A four-state model of the occupation of π₅ in oxamide, bounded by hand

Oxamide, C₂H₄N₂O₂, is the planar all-trans zigzag NH₂–C(O)–C(O)–NH₂, numbered 1 to 4 in that order, with O5 on C2 and O6 on C3. Its chain bonds lie in the yz plane at ±30° to +y, with the even atoms towards +z, and all its angles are 120°. Its bonds, and their symmetric copies, are N1–C2 = 1.35, C2–C3 = 1.52, C2–O5 = 1.23 and N–H = 1.01 Å. Take the Coulomb Hamiltonian Ĥ of 8 π electrons (38 more are frozen) in 6 orbitals: π₁² π₂² π₃² π₄² of Hartree–Fock (RHF) in cc-pVDZ, and the 2 virtual π combinations closest to the STO-3G space. A is the occupation of π₅, the number of electrons in that orbital.

Keep only the RHF determinant Φ and the normalized parts π₁ π₂ → π₅ π₆ of ĤΦ, π₃² → π₅² of ĤΦ and π₃ π₄ → π₅ π₆ of ĤΦ. In that order, rounding defines a finite model. With rows separated by semicolons, the energy above Φ's, in 0.01 Eh, is
H = [0, 10, 6, 9; 10, 141, 0, 16; 6, 0, 79, −16; 9, 16, −16, 126],
and A = 0.1B, with
B = [0, 0, 0, 0; 0, 10, 0, 0; 0, 0, 20, 0; 0, 0, 0, 10].
Enclose ⟨B⟩ in the lowest eigenvector ψ of H, whose eigenvalue is E₀. Bounds are rounded outwards.

The bounds on s² and 2sΔ, and the second proof's energy U, are rounded up before they are used. Widths and the percentage come from the printed numbers.

Without its first row and column, H has Gershgorin discs that start at 141 − 16 = 125, 79 − 16 = 63 and 126 − 16 − 16 = 94. By interlacing, its second eigenvalue is at least β = 63. The discs of B give 0 ≤ B ≤ 20. A trial vector with mean energy U and variance σ² is within an angle of ψ whose sine s obeys s² ≤ σ²/(σ² + (β − U)²). If B has mean b and variance Δ² in it, splitting ψ along and across it gives b − 2sΔ − s²(b − 0) ≤ ⟨B⟩ ≤ b + 2sΔ + s²(20 − b).

Φ itself has U = b = 0, σ² = 10² + 6² + 9² = 217 and Δ² = 0. So s² ≤ 217/(217 + 63²) ≈ 0.0519, 2sΔ ≤ 0, and ⟨B⟩ lies in [0.0, 1.1].

First-order perturbation theory gives (1, −10/141, −6/79, −9/126), and 20 times that rounds to v = (20, −1, −2, −1). Then v·v = 406, Hv = (−31, 43, −22, 70) and Bv = (0, −10, −40, −10), so U = −689/406 ≈ −1.6970, σ² = 8194/406 − U² ≈ 17.302, b = 100/406 ≈ 0.246 and Δ² = 1800/406 − b² ≈ 4.373. So s² ≤ 17.302/(17.302 + 64.697²) ≈ 0.00412, 2sΔ ≤ 0.269, and ⟨B⟩ lies in [−0.03, 0.60].

Correcting each entry but the first by its residual over H_ii − U gives (20, −1 − 41.3/142.7, −2 + 25.4/80.7, −1 − 68.3/127.7), and 5 times that rounds to v = (100, −6, −8, −8). Then v·v = 10164, Hv = (−180, 26, 96, −76) and Bv = (0, −60, −160, −80), so U = −18316/10164 ≈ −1.80205, σ² = 48068/10164 − U² ≈ 1.4819, b = 2280/10164 ≈ 0.224 and Δ² = 35600/10164 − b² ≈ 3.452. So s² ≤ 1.4819/(1.4819 + 64.802²) ≈ 0.000353, 2sΔ ≤ 0.0699, and ⟨B⟩ lies in [0.15, 0.31].

A second proof needs no gap. If H + λB − L is positive, its mean in ψ gives λ⟨B⟩ ≥ L − E₀ ≥ L − U, with U = −1.802 from the last v. Each L is just under the lowest eigenvalue of H + λB, found numerically, at the best of 12 round λ of each sign. For λ = 0.5 and L = −1.703 that matrix is [1.703, 10, 6, 9; 10, 147.703, 0, 16; 6, 0, 90.703, −16; 9, 16, −16, 132.703]. Eliminating from the last row up, exactly but shown rounded, leaves [1.0926, 8.9149, 7.0851; 8.9149, 145.7739, 1.9291; 7.0851, 1.9291, 88.7739], then [0.5271, 8.7609; 8.7609, 145.732], and finally 0.5271 − 8.7609²/145.732 ≈ 0.0005. All pivots are positive, so ⟨B⟩ ≥ (−1.703 + 1.802)/0.5 = 0.198.

For λ = −0.5 and L = −1.952 that matrix is [1.952, 10, 6, 9; 10, 137.952, 0, 16; 6, 0, 70.952, −16; 9, 16, −16, 122.952]. Eliminating from the last row up, exactly but shown rounded, leaves [1.2932, 8.8288, 7.1712; 8.8288, 135.8699, 2.0821; 7.1712, 2.0821, 68.8699], then [0.5465, 8.612; 8.612, 135.8069], and finally 0.5465 − 8.612²/135.8069 ≈ 0.0004. All pivots are positive, so ⟨B⟩ ≤ (−1.952 + 1.802)/(−0.5) = 0.3.

The second proof's interval is 1.6 times narrower than the first proof's best. Together they put ⟨B⟩ in [0.198, 0.3], and this model's ⟨A⟩ in [0.0198, 0.03]. Diagonalization (uncertified) gives E₀ = −1.815, a second eigenvalue of 74.5 against β = 63, and ⟨B⟩ = 0.246, of whose size the width is 41%. With all ¹Ag states of these orbitals, ⟨A⟩ would be 0.06; the bounds cover neither the truncation nor the rounding.